An electron and a repulsive charge in a hard sphere with a field gradient

In atomic units and without spin, H = ½p² + 1/r + 0.2(2z² − x² − y²) in the continuum ball r < 3, with ψ = 0 at its wall. Enclose E, the lowest level with L_z = 0 and even parity in z. Levels are counted within that sector.

Bounds are rounded outwards (lower ones and floors down, upper ones up). Gaps come from the printed numbers.

Split off U = 0.2(2z² − x² − y²), which is at least −1.8 in the ball. The rest separates, and local energies bound its first levels:
level | orbital | at least | with U = −1.8
1 | 1s | 1.279 | −0.521
2 | 3d | 2.382 | 0.582
3 | 2s | 3.173 | 1.373
4 | 5g | 4.197 | 2.397
5 | 4d | 5.267 | 3.467

Try f = (3 − r)Y(0, 0), where Y(ℓ, m) are normalized spherical harmonics with Condon–Shortley signs.
  (2z² − x² − y²)Y(0, 0) = r²[(2√5/5)Y(2, 0)], and ⟨r²⟩ = 18/7.
With ⟨½p²⟩ = 5/9 and ⟨1/r⟩ = 5/6, E ≤ 5/9 + 5/6 ≤ 1.389, and the variance is 0.9721. Temple's bound E ≥ ⟨H⟩ − variance/(ρ − ⟨H⟩) needs a floor ρ under level 2 but above ⟨H⟩, and 0.582 is too low.

To raise it, replace U by sU − 1.8(1 − s), so that every level rises with s. A floor ρ for one level then stays valid at larger s. There, each negative root of (H − ρ)v = μ(H − ρ)²v in a basis gives a floor ρ + 1/μ for one of the levels below (Lehmann). With 56 polynomials, and each s chosen beforehand from their Ritz values:
s | floor used | new floors, from level 1 | seconds, given the matrices
0.45 | 3.467 for level 5 | 0.229, 1.552, 2.219, 3.405 | 0.01
1 | 3.405 for level 4 | 1.032, 2.566, 3.346 | 0.003
With ρ = 2.566 as the floor for level 2, the single function f gives E ≥ 1.3889 − 0.9721/1.177 ≥ 0.56. Three orthogonal functions, each normalized, do better:
function | row of H | row of H² | coefficient
(3 − r)Y(0, 0) | 1.389, −0.441, 0.555 | 2.901, −3.103, 2.328 | 5
(3 − r)(r − 3/2)Y(0, 0) | −0.441, 3.500, 0.588 | −3.103, 19.177, 3.814 | 1
r²(3 − r)Y(2, 0) | 0.555, 0.588, 3.024 | 2.328, 3.814, 12.245 | −1
That mixture has ⟨H⟩ ≈ 30.113/27 ≈ 1.115, ⟨H²⟩ ≈ 42.009/27 ≈ 1.556 and variance 0.313, so 0.89 ≤ E ≤ 1.12.

Lehmann's lower bound is Temple's for the best mixture. Here it and Ritz's upper bound use polynomials in r, x, y and z that vanish at the wall, and Δ ≈ 1.53 is the distance to level 2.
degree | functions | Lehmann from 2.566 | Ritz | gap/Δ | seconds, given the matrices
1 | 1 | 0.56 | 1.39 | 0.54 | 0.005
2 | 2 | 0.79 | 1.31 | 0.34 | 0.004
3 | 4 | 1.017 | 1.064 | 0.031 | 0.004
4 | 6 | 1.027 | 1.054 | 0.018 | 0.004
5 | 9 | 1.0324 | 1.0359 | 0.0023 | 0.004
7 | 16 | 1.03293 | 1.03308 | 9.8e-5 | 0.004
9 | 25 | 1.0329536 | 1.0329608 | 4.7e-6 | 0.003
11 | 36 | 1.03295842 | 1.03295870 | 1.8e-7 | 0.004
The first floor, 0.582, is below E itself.

The best function has ⟨2z² − x² − y²⟩ ≈ −2.11 (f has 0), and its largest weights are 0.8635 on Y(0, 0), 0.1314 on Y(2, 0), 0.0050 on Y(4, 0), 8.2e-5 on Y(6, 0) and 7.2e-7 on Y(8, 0) (uncertified).

Scaling the applied field:
factor | steps in s | level 2's floor before | after | lower | upper
0.1 | 1 | 2.202 | 2.427 | 1.27634 | 1.27635
0.3 | 1 | 1.842 | 2.502 | 1.25157 | 1.25158
0.7 | 2 | 1.122 | 2.573 | 1.14712 | 1.14713
1 | 2 | 0.582 | 2.566 | 1.03295 | 1.03296
1.3 | 3 | 0.042 | 2.526 | 0.89506 | 0.89507